The Hartree–Fock weight in vinylene carbonate, from energy moments

Vinylene carbonate, C₃H₂O₃, is the planar ring O–C(O)–O–CH–CH, numbered 1 to 5 in that order, with O6 on C2. The ring atoms lie on a circle in the yz plane, with z pointing from its centre to C2 and numbers increasing from +z towards +y, and outside bonds are radial. Its bonds, and their symmetric copies, are O1–C2 = 1.37, O3–C4 = 1.36, C4–C5 = 1.35, C2–O6 = 1.19 and C–H = 1.09 Å. Ĥ is the Coulomb Hamiltonian of 8 π electrons (36 more are frozen) in 6 orbitals: π₁² π₂² π₃² π₄² of Hartree–Fock (RHF) in cc-pVDZ, and the 2 virtual π combinations closest to the STO-3G space. Its rounded integrals define a finite-basis problem, not the continuum one. Energies are in mEh, with totals counted from E(RHF) = −339.356 Eh. The Fock levels are π₁ −727 (28% each on O1 and O3), π₂ −592 (46% each on O1 and O3), π₃ −533 (57% on O6), π₄ −362 (33% each on C4 and C5), π₅ 250 (46% each on C4 and C5) and π₆ 259 (60% on C2). Percentages are uncertified weights of orbitals on atoms and, below, of vectors in excitations i → a of the RHF determinant (only the largest are listed).

ψ is the lowest of 57 ¹A₁ states (in C₂v), with energy E₀. Bound w = |⟨Φ|ψ⟩|², for the RHF determinant Φ, from its Lanczos coefficients a_k (diagonal) and b_k, which encode its energy moments, and a sharp floor under the second level. Bounds are rounded outwards. Widths are taken from the printed bounds; other table entries, intermediate steps and diagnostics use unrounded values.

As exceptions, (V/D)², the share of the variance and the share of the slack come from the printed numbers.

The second ¹A₁ level (87% π₄ → π₆), rounded down, is β = 345. A verified Cholesky factorization of Ĥ − β plus a rank-one term proves that only ψ lies below it (this step needs the whole matrix, and is not timed below). So w is Φ's whole weight below 345. These are the heaviest excitations in ψ, each with the norm V and mean energy D of its part of ĤΦ, and the first-order weight (V/D)² (all uncertified):
excitation | coupling V | energy D | (V/D)² | weight in ψ
π₄² → π₅² | 107 | 694 | 0.024 | 0.024
π₃² → π₆² | 104 | 1034 | 0.010 | 0.010
π₃ π₄ → π₅² | 62 | 1097 | 0.0032 | 0.0064
π₃ π₄ → π₆² | 50 | 1008 | 0.0025 | 0.0030
π₁ π₃ → π₆² | 57 | 1217 | 0.0022 | 0.0027

Their V² make up 70% of the variance, b₁² = 213.78². With a₁ = 0, Cantelli's inequality gives w ≥ 345²/(345² + 213.78²) ≈ 0.722. Next, a₂ = 997.43, so the Ritz values are 498.715 ∓ √(498.715² + 213.78²) = −43.89 and 1041.32. As E₀ is below the first, averaging (Ĥ − 1041.32)² in Φ gives w ≤ (213.78² + 1041.32²)/1085.21² ≈ 0.960 (Gauss). For the other side, the pivots of the Lanczos matrix minus β start from d₁ = −345, with d₂ = 997.43 − 345 + 213.78²/345 = 784.9. Closing the chain with a* = β + b₂²/d₂ = 345 + 403.98²/784.9 = 552.9 makes β an eigenvalue, with the levels −58, 345 and 1263.3 (Gauss–Radau) and the lowest eigenvector (1, −0.2712, 0.1793). No spectrum with these moments has less weight below β (Chebyshev–Markov–Stieltjes), so w ≥ 1/(1 + 0.2712² + 0.1793²) ≈ 0.904.

Repeating this for 7 steps (0.2 ms to find a_k and b_k), the lowest levels also enclose E₀ (Lehmann, Ritz). The last column uses the uncertified w = 0.94281:
k | a_k | b_k | d_k | a* | E₀ ≥ | E₀ ≤ | w ≥ | w ≤ | width/(1 − w)
1 | 0 | 214 | −345 | 213 | −132.5 | 0 | 0.722 | 1 | 4.9
2 | 997 | 404 | 785 | 553 | −58.0 | −43.8 | 0.904 | 0.960 | 0.98
3 | 1497 | 631 | 944 | 767 | −51.1 | −48.5 | 0.934 | 0.948 | 0.24
4 | 1703 | 631 | 936 | 770 | −49.95 | −49.50 | 0.9409 | 0.9441 | 0.056
5 | 1742 | 556 | 972 | 663 | −49.727 | −49.662 | 0.94257 | 0.94313 | 0.0098
6 | 1487 | 849 | 824 | 1219 | −49.706 | −49.687 | 0.94276 | 0.94295 | 0.0033
7 | 1683 | 623 | 464 | 1180 | −49.7024 | −49.6983 | 0.942797 | 0.942845 | 0.00084

At k = 3, 63% of the slack is in the lower bound, whose spectrum puts 0.028 at 345. The true second level has 0.0017, and the heaviest excited levels have 0.025 at 638 (84% π₄² → π₅²), 0.0038 at 908 (31% π₂ π₃ → π₅ π₆) and 0.0076 at 1106 (32% π₃² → π₆²), uncertified. Lowering β to 148 or 29 would leave w ≥ 0.907 or 0.768. Knowing E₀ = −49.70 would give Eckart's w ≥ 345/394.70 ≈ 0.874, and Gordon's w ≤ 1/(1 + (49.70/213.78)²) ≈ 0.949, and then [0.9357, 0.9439] at k = 2, [0.9415, 0.9431] at k = 3 and [0.94260, 0.94287] at k = 4.